Is there a gap in a qutrit chain with the moves 02 ↔ 10 ↔ 20 and 12 ↔ 22?

Each site of an infinite chain has the states |0⟩, |1⟩, |2⟩, and H = Σhᵢ, where hᵢ acts on 2 consecutive sites as P₁ + P₂ + 2P₃, with orthogonal projectors on
P₁: |02⟩ − |10⟩ + |20⟩
P₂: 2|12⟩ − 3|22⟩
P₃: |01⟩
Bound Δ, the infimum of the positive spectrum over all finite defects and domain walls between zero-energy states.

Lower bounds on the levels εₘ are rounded down.

The moves conserve the count N(1) + N(2). Up to period 3, the repeating patterns on which no term acts are 0 and 1.

On 3 sites, h₁+h₂ splits the strings on which it acts into connected classes:
001 (and 1 more with this spectrum): 2
002 010 020 100 200: [[1,−1,1,0,0], [−1,7,−1,0,0], [1,−1,2,−1,1], [0,0,−1,1,−1], [0,0,1,−1,1]]/3, characteristic polynomial x²(9x³ − 36x² + 38x − 10), eigenvalues 0 (×2), 0.399, 1.13, 2.48
012 022 102 110 120 202 210 220: [[90,−18,0,0,0,0,0,0], [−18,40,−13,0,0,13,0,0], [0,−13,26,−13,13,−13,0,0], [0,0,−13,13,−13,0,0,0], [0,0,13,−13,25,0,0,−18], [0,13,−13,0,0,26,−13,13], [0,0,0,0,0,−13,13,−13], [0,0,0,0,−18,13,−13,40]]/39, eigenvalues 0 (×2), 0.128, 0.485, 0.980, 1.18, …
021 101 201: [[1,−1,1], [−1,7,−1], [1,−1,7]]/3, characteristic polynomial (x − 2)(3x² − 9x + 2), eigenvalues (9 − √57)/6, 2, (9 + √57)/6
112 122 212 222: [[4,−6,0,0], [−6,13,0,−6], [0,0,4,−6], [0,−6,−6,18]]/13, characteristic polynomial x(x − 1)(13x² − 26x + 4), eigenvalues 0, (13 − 3√13)/13, 1, (13 + 3√13)/13
121 221: [[4,−6], [−6,9]]/13, eigenvalues 0, 1

Lower bounds. Let εₘ be the least nonzero level of m consecutive terms with open ends. Terms more than 1 apart commute, so their products are ≥ 0, and ‖h‖ ≤ 2. Squaring the block and adding its translates, as Knabe did, then gives Δ ≥ (mεₘ − 2)/(m − 1), which no length below makes positive. A semidefinite program also looks for a γ for which H² − γH splits into positive m-term pieces and positive distant products, so Δ ≥ γ.
m | largest matrix | εₘ ≥ | in the class of | unknowns in the program | γ | seconds
2 | 8 | 0.1283 | 012 | 3 | fails (≈ −0.78) | 0.02
3 | 20 | 0.0557 | 1112 | 42 | fails (≈ −0.094) | 0.05
4 | 56 | 0.0322 | 11112 | 417 | fails (≈ −0.040) | 0.2
5 | 160 | 0.0210 | 111112 | – | not run | 0.1

Upper bounds. H maps a finite defect in such patterns only to other shapes and positions of it, and any positive level among these is at least Δ (z is the Bloch phase per step, tried at ±1). A search of hundreds of defects for low levels gave these examples:
- …000 111… cannot move. On it H = 2.
- …000 1 000… and …000 2 000… form a closed class, which travels in steps of 1. On it 3H = [[7,−1−z], [−1−z⁻¹,2+z+z⁻¹]]. Its rank is 1 at z = −1, with null vector (0, 1), but 2 at z = 1. So a band rises continuously from zero, as about 0.29 times the squared change in wave number.

Hence Δ = 0, and no block of any length could give a positive bound.